From DQG towards DQG+T1+T2, one inequality at a time: acrolein (H₂CCHCHO) with C1–H1 at 1.8 Å, (8e, 7o)

The model geometry is planar Cs, with these bond lengths in Å: C1–C2 1.33; C2–C3 1.46; C3–O 1.20; C1–H1 1.08; C1–H2 1.08; C2–H3 1.08; C3–H4 1.11. Angles: C3–C2–C1 122°, O–C3–C2 125°, H3–C2–C1 122°, H1–C1–C2 122°, H2–C1–C2 121°, H4–C3–C2 114°. Dihedrals: O–C3–C2–C1 180°, C3–C2–C1–H1 180°. From there C1–H1 is set to 1.8 Å, the pieces moving rigidly. H is the Coulomb Hamiltonian of 8 electrons in the 7 natural orbitals of a ¹A′ CASSCF/6-31G solution, with 11 inner orbitals (11 a′) kept full. This finite model is defined by its integrals in double precision, and its lower bounds say nothing about the continuum.

Orbitals (Cs labels; main atomic weights):
1 (a′): mixed; O 2s 35%, O 2p 26%, C3 2s 15%
2 (a″): π(C–C, C–O); C3 2p 34%, O 2p 31%, C2 2p 23%
3 (a″): π(C1–C2, C3–O); C1 2p 35%, O 2p 31%, C2 2p 27%
4 (a′): σ(C1–H1); H1 1s 49%, C1 2p 40%
5 (a′): σ*(C1–H1); H1 1s 51%, C1 2p 35%
6 (a″): π*(C1–C2, C3–O); C1 2p 38%, C3 2p 22%, O 2p 22%
7 (a″): π*(C–C, C–O); C3 2p 37%, C2 2p 31%, O 2p 16%

The determinant Φ with occupations |2222000⟩ lies at −190.5433 hartree. E is H's lowest singlet eigenvalue, in millihartree (mEh) from there, and −E will be called the correlation energy. Starting from the DQG lower bound, how much does each short violated inequality of type T1 or T2 buy?

Energy bounds are rounded outwards (lower ones down, upper ones up). The gaps and percentages that follow come from the printed numbers.

⟨H⟩ is linear in the one- and two-electron density matrices (the moments), so its minimum under conditions that every state obeys is a lower bound, here certified in interval arithmetic. The minimizing moments are called the optimum. With annihilators a, occupations n = a†a and their total N, ⟨B†B⟩ ≥ 0 for any linear combination B of monomials aa (D), a†a† (Q) or a†a (G). For aaa (T1) or a†aa (T2), the three-electron terms cancel in ⟨B†B + BB†⟩ ≥ 0. The moments are spin-invariant, and obey the sum rules ⟨X(N − 8)⟩ = ⟨XS_z⟩ = 0 for X = 1 or a†a.

Full CI (254 ¹A′ functions) gives a state Ψ with the leading weights |2222000⟩ 0.841, |2220200⟩ 0.060, |2112011⟩ 0.033, |2202020⟩ 0.029, |2022020⟩ 0.0076, |2022002⟩ 0.0056 and occupations 1.997, 1.928, 1.881, 1.858, 0.142, 0.127, 0.066. Ψ proves E ≤ −123.663 and is numerically exact, so a lower bound's gap to that is its own slack. DQG gives E ≥ −129.15, a gap of 4.4% of the correlation energy, and DQG+T1+T2 gives E ≥ −123.894 (0.19%, in 1.8 s). Each step below finds a few monomials that expose a violation in the last optimum, imposes the condition on all their combinations (a small block of its matrix), and minimizes again. Progress is given as a share of the way from DQG to DQG+T1+T2. Moments are uncertified, and those of the DQG optimum include the occupations 1.997, 1.927, 1.872, 1.854, 0.147, 0.134, 0.070.

Step 1. The optimum violates T1 on orbitals 3 [π(C1–C2, C3–O)], 4 [σ(C1–H1)], 5 [σ*(C1–H1)] and 6 [π*(C1–C2, C3–O)]. Take B₁ = a₅↓a₅↑a₃↑ and B₂ = a₆↓a₅↑a₄↑ (braces are anticommutators).
rounded mean of | Ψ | DQG
{B₁†, B₁} = n₃↑n₅↑n₅↓ + (1−n₃↑)(1−n₅↑)(1−n₅↓) = 1 − n₃↑ − n₅↑ − n₅↓ + n₃↑n₅↑ + n₃↑n₅↓ + n₅↑n₅↓ | 0.1144 | 0.1138
{B₂†, B₂} = n₄↑n₅↑n₆↓ + (1−n₄↑)(1−n₅↑)(1−n₆↓) | 0.0039 | −0.0003
{B₁†, B₂} = [n₅↑ + (1−n₅↑)]a†₃↑a†₅↓a₆↓a₄↑ = a†₃↑a†₅↓a₆↓a₄↑ | 0.0171 | 0.0236
The last column's −0.0003 for B₂ is already impossible, and the cross term makes it worse. For B = B₁ − 3B₂, ⟨B†B + BB†⟩ = 0.1138 − 9×0.0003 − 6×0.0236 = −0.0305, against 0.0469 in Ψ. Then E ≥ −128.94, up by 0.21, and 4.0% of the way.

Step 2. The optimum violates T2 on orbitals 3 [π(C1–C2, C3–O)], 4 [σ(C1–H1)], 5 [σ*(C1–H1)] and 6 [π*(C1–C2, C3–O)]. Take B₁ = a†₄↓a₅↑a₃↑ and B₂ = a†₄↓a₆↑a₄↑.
rounded mean of | Ψ | after step 1
{B₁†, B₁} = n₃↑(1−n₄↓)n₅↑ + (1−n₃↑)n₄↓(1−n₅↑) = n₄↓ − n₃↑n₄↓ + n₃↑n₅↑ − n₄↓n₅↑ | 0.115 | 0.115
{B₂†, B₂} = n₄↑(1−n₄↓)n₆↑ + (1−n₄↑)n₄↓(1−n₆↑) | 0.004 | 0.001
{B₁†, B₂} = [(1−n₄↓) + n₄↓]a†₃↑a†₅↑a₆↑a₄↑ = a†₃↑a†₅↑a₆↑a₄↑ | 0.017 | 0.024
In the last column the cross term's size exceeds the Cauchy–Schwarz limit √(0.115×0.001) = 0.011. For B = B₁ − 4B₂, ⟨B†B + BB†⟩ = 0.115 + 16×0.001 − 8×0.024 = −0.061, against 0.043 in Ψ. Then E ≥ −128.83, up by 0.11, and 6.1% of the way.

Step 3. The optimum violates T2 on orbitals 4 [σ(C1–H1)], 5 [σ*(C1–H1)] and 7 [π*(C–C, C–O)]. Take B₁ = a†₇↑a₅↑a₄↑ and B₂ = a†₇↓a₅↓a₄↑.
rounded mean of | Ψ | after step 2
{B₁†, B₁} = n₄↑n₅↑(1−n₇↑) + (1−n₄↑)(1−n₅↑)n₇↑ = n₇↑ + n₄↑n₅↑ − n₄↑n₇↑ − n₅↑n₇↑ | 0.0029 | −0.0008
{B₂†, B₂} = n₄↑n₅↓(1−n₇↓) + (1−n₄↑)(1−n₅↓)n₇↓ | 0.0026 | −0.0011
{B₁†, B₂} = −[n₄↑ + (1−n₄↑)]a†₅↑a†₇↓a₇↑a₅↓ = −a†₅↑a†₇↓a₇↑a₅↓ | 0.0009 | −0.0029
The last column's −0.0011 for B₂ is already impossible, and the cross term makes it worse. For B = B₁ + B₂, ⟨B†B + BB†⟩ = −0.0008 − 0.0011 − 2×0.0029 = −0.0077, against 0.0073 in Ψ. Then E ≥ −128.77, up by 0.06, and 7.2% of the way.

Step 4. The optimum violates T2 on orbitals 2 [π(C–C, C–O)], 6 [π*(C1–C2, C3–O)] and 7 [π*(C–C, C–O)]. Take B₁ = a†₂↓a₆↑a₂↑ and B₂ = a†₇↓a₇↑a₆↑.
rounded mean of | Ψ | after step 3
{B₁†, B₁} = n₂↑(1−n₂↓)n₆↑ + (1−n₂↑)n₂↓(1−n₆↑) = n₂↓ − n₂↑n₂↓ + n₂↑n₆↑ − n₂↓n₆↑ | 0.0152 | 0.0063
{B₂†, B₂} = n₆↑n₇↑(1−n₇↓) + (1−n₆↑)(1−n₇↑)n₇↓ | 0.0016 | −0.0012
{B₁†, B₂} = −[n₆↑ + (1−n₆↑)]a†₂↑a†₇↓a₇↑a₂↓ = −a†₂↑a†₇↓a₇↑a₂↓ | −0.0029 | −0.0055
The last column's −0.0012 for B₂ is already impossible, and the cross term makes it worse. For B = B₁ + B₂, ⟨B†B + BB†⟩ = 0.0063 − 0.0012 − 2×0.0055 = −0.0059, against 0.0110 in Ψ. Then E ≥ −128.52, up by 0.25, and 12% of the way.

Step 5. The optimum violates T2 on orbitals 3 [π(C1–C2, C3–O)], 4 [σ(C1–H1)], 5 [σ*(C1–H1)] and 6 [π*(C1–C2, C3–O)]. Take B₁ = a†₄↓a₅↓a₃↑ and B₂ = a†₄↓a₆↓a₄↑.
rounded mean of | Ψ | after step 4
{B₁†, B₁} = n₃↑(1−n₄↓)n₅↓ + (1−n₃↑)n₄↓(1−n₅↓) = n₄↓ − n₃↑n₄↓ + n₃↑n₅↓ − n₄↓n₅↓ | 0.1148 | 0.1152
{B₂†, B₂} = n₄↑(1−n₄↓)n₆↓ + (1−n₄↑)n₄↓(1−n₆↓) | 0.0043 | 0.0002
{B₁†, B₂} = [(1−n₄↓) + n₄↓]a†₃↑a†₅↓a₆↓a₄↑ = a†₃↑a†₅↓a₆↓a₄↑ | 0.0171 | 0.0193
In the last column the cross term's size exceeds the Cauchy–Schwarz limit √(0.1152×0.0002) = 0.0048. For B = B₁ − 4B₂, ⟨B†B + BB†⟩ = 0.1152 + 16×0.0002 − 8×0.0193 = −0.0360, against 0.0468 in Ψ. Then E ≥ −128.44, up by 0.08, and 14% of the way.

Step 6. The optimum violates T1 on orbitals 3 [π(C1–C2, C3–O)], 4 [σ(C1–H1)] and 5 [σ*(C1–H1)]. For B = a₅↓a₄↑a₃↑, {B†, B} = n₃↑n₄↑n₅↓ + (1−n₃↑)(1−n₄↑)(1−n₅↓) = 1 − n₃↑ − n₄↑ − n₅↓ + n₃↑n₄↑ + n₃↑n₅↓ + n₄↑n₅↓ has the mean 0.0006 in Ψ, but −0.0014 in that optimum. Then E ≥ −128.43, up by 0.01, and 14% of the way.

Step 7. The optimum violates T1 on orbitals 3 [π(C1–C2, C3–O)], 4 [σ(C1–H1)], 5 [σ*(C1–H1)] and 6 [π*(C1–C2, C3–O)]. Take B₁ = a₆↑a₄↓a₄↑ and B₂ = a₅↑a₄↓a₃↑.
rounded mean of | Ψ | after step 6
{B₁†, B₁} = n₄↑n₄↓n₆↑ + (1−n₄↑)(1−n₄↓)(1−n₆↑) = 1 − n₄↑ − n₄↓ − n₆↑ + n₄↑n₄↓ + n₄↑n₆↑ + n₄↓n₆↑ | 0.1178 | 0.1171
{B₂†, B₂} = n₃↑n₄↓n₅↑ + (1−n₃↑)(1−n₄↓)(1−n₅↑) | 0.0039 | 0.0028
{B₁†, B₂} = [n₄↓ + (1−n₄↓)]a†₄↑a†₆↑a₅↑a₃↑ = a†₄↑a†₆↑a₅↑a₃↑ | 0.0172 | 0.0223
In the last column the cross term's size exceeds the Cauchy–Schwarz limit √(0.1171×0.0028) = 0.0181. For B = B₁ − 4B₂, ⟨B†B + BB†⟩ = 0.1171 + 16×0.0028 − 8×0.0223 = −0.0165, against 0.0426 in Ψ. Then E ≥ −128.42, up by 0.01, and 14% of the way.

Step 8. The optimum violates T2 on orbitals 2 [π(C–C, C–O)], 3 [π(C1–C2, C3–O)], 4 [σ(C1–H1)], 5 [σ*(C1–H1)] and 6 [π*(C1–C2, C3–O)]. Take B₁ = a†₆↓a₅↓a₅↑, B₂ = a†₃↓a₅↑a₄↓ and B₃ = a†₂↓a₅↑a₄↓.
rounded mean of | Ψ | after step 7
{B₁†, B₁} = n₅↑n₅↓(1−n₆↓) + (1−n₅↑)(1−n₅↓)n₆↓ = n₆↓ + n₅↑n₅↓ − n₅↑n₆↓ − n₅↓n₆↓ | 0.1178 | 0.1166
{B₂†, B₂} = (1−n₃↓)n₄↓n₅↑ + n₃↓(1−n₄↓)(1−n₅↑) | 0.0039 | 0.0044
{B₃†, B₃} = (1−n₂↓)n₄↓n₅↑ + n₂↓(1−n₄↓)(1−n₅↑) | 0.0027 | 0.0021
{B₁†, B₂} = −[n₅↑ + (1−n₅↑)]a†₃↓a†₅↓a₆↓a₄↓ = −a†₃↓a†₅↓a₆↓a₄↓ | −0.0172 | −0.0224
{B₁†, B₃} = −[n₅↑ + (1−n₅↑)]a†₂↓a†₅↓a₆↓a₄↓ = −a†₂↓a†₅↓a₆↓a₄↓ | 0.0069 | 0.0090
{B₂†, B₃} = −[n₄↓n₅↑ − (1−n₄↓)(1−n₅↑)]a†₂↓a₃↓ = (1 − n₄↓ − n₅↑)a†₂↓a₃↓ | −0.0008 | 0.0011
For B = B₁ + 3B₂ − 2B₃, the last column gives ⟨B†B + BB†⟩ = 0.1166 + 9×0.0044 + 4×0.0021 − 6×0.0224 − 4×0.0090 − 12×0.0011 = −0.0190, against 0.0425 in Ψ. Then E ≥ −128.33, up by 0.09, and 16% of the way.

Some later steps, taken in the same way:
step | type | the block's lowest eigenvalue | E ≥ | of the way | gap over −E
10 | T1 | −0.0018 | −128.25 | 17% | 3.7%
15 | T1 | −0.00067 | −128.13 | 19% | 3.6%
20 | T2 | −0.0021 | −127.80 | 26% | 3.3%
30 | T1 | −0.00063 | −127.64 | 29% | 3.2%
40 | T1 | −0.00068 | −127.39 | 33% | 3.0%

At step 10, withdrawing the block of step 1, 2, 3, 4, 5, 6, 7 or 8 would cost 0.17, under 0.01, under 0.01, 0.37, under 0.01, 0.01, under 0.01 or 0.10 mEh. After step 40, the whole matrices still have an eigenvalue of −0.0062 in T1 and −0.0094 in T2.